Temple and Lehmann bounds for an exponential wall in the g wave

In the continuum in three dimensions, H = −∇² + V(r) (ħ = 1, mass ½), with V(r) = 4e^r. Bound the lowest level E with ℓ = 4, using N-term polynomials in r² times r⁵ e^(−1.25r²) as reduced radial functions. Errors are relative to the kinetic energy.

Bounds are rounded outwards (lower ones down, upper ones up), and Temple's parameter ρ is rounded down. Errors and the gap come from the printed numbers; errors marked "under" are worst cases, rounded up.

Temple's bound, E ≥ ⟨H⟩ − σ²/(ρ − ⟨H⟩) with σ² = ⟨H²⟩ − ⟨H⟩², follows from (H − E)(H − ρ) ≥ 0. It needs a ρ above ⟨H⟩ and no higher than the rest of this sector's spectrum. Interval arithmetic shows V ≥ 3.1 + 6.5025r². That harmonic potential, a constant plus b²r² with b = 2.55, adds b(4n + 11) to that constant for n nodes. It therefore has its second level at 3.1 + 2.55·15 ≈ 41.350, so take ρ = 41.35. For reference, node counting gives 31.6636464 < E < 31.6636465, with a kinetic energy near 13.8. The tables give the N-term Ritz upper bound, that state's variance and Temple bound, and Lehmann's lower bound. Brackets give errors from the middle of the node count's interval.

For u = r⁵ e^(−1.25r²), Hu/u = 27.5 − 6.25r² + 4e^r. ⟨r²⟩ = 2.2 and ⟨e^r⟩ ≈ 4.4813184, so ⟨H⟩ ≈ 31.675274. The square is 756.25 − 343.75r² + 39.0625r⁴ + 16e^(2r) + 220e^r − 50r²e^r, so ⟨H²⟩ ≈ 756.250000 − 756.250000 + 223.437500 + 356.715618 + 985.890047 − 562.451521 ≈ 1003.59164 and σ² ≈ 0.2687. Temple subtracts 0.2687/9.675 ≈ 0.02777.
With u normalized and r²u added, the matrices of 1, H and H² are S ≈ [[1, 2.2], [2.2, 5.72]], H ≈ [[31.6753, 69.7461], [69.7461, 190.985]] and G ≈ [[1003.59, 2213], [2213, 6472.57]]. From the unrounded entries, Ritz's equation is λ² − 74.18709λ + 1346.569 ≈ 0. Lehmann's bound, the best Temple bound in the span, is the root below ρ of det(G − ρH − λ(H − ρS)), here λ² − 76.45994λ + 1418.249 ≈ 0.
N | Ritz | its σ² | its Temple bound | Lehmann
1 | 31.6753 (0.084%) | 0.269 | 31.647 (0.12%) | 31.647 (0.12%)
2 | 31.675 (0.082%) | 0.257 | 31.648 (0.11%) | 31.651 (0.092%)
3 | 31.663740 (0.00068%) | 0.00431 | 31.66329 (0.0026%) | 31.66329 (0.0026%)
4 | 31.663739 (0.00067%) | 0.00438 | 31.66328 (0.0027%) | 31.66330 (0.0025%)
6 | 31.66364668 (under 3×10⁻⁶%) | 0.0000197 | 31.6636446 (0.000013%) | 31.6636446 (0.000013%)
At N = 6 (1.3 s), the Ritz state's innermost 1% of probability carries 63% of σ², and its outermost 1% carries 3%. The node count's ρ = 42.3 would take Lehmann's bound to 31.6636448 (0.000012%).

With ρ = 41.35, the table gives at best 31.6636446 ≤ E ≤ 31.66364668, a gap of 0.000015%.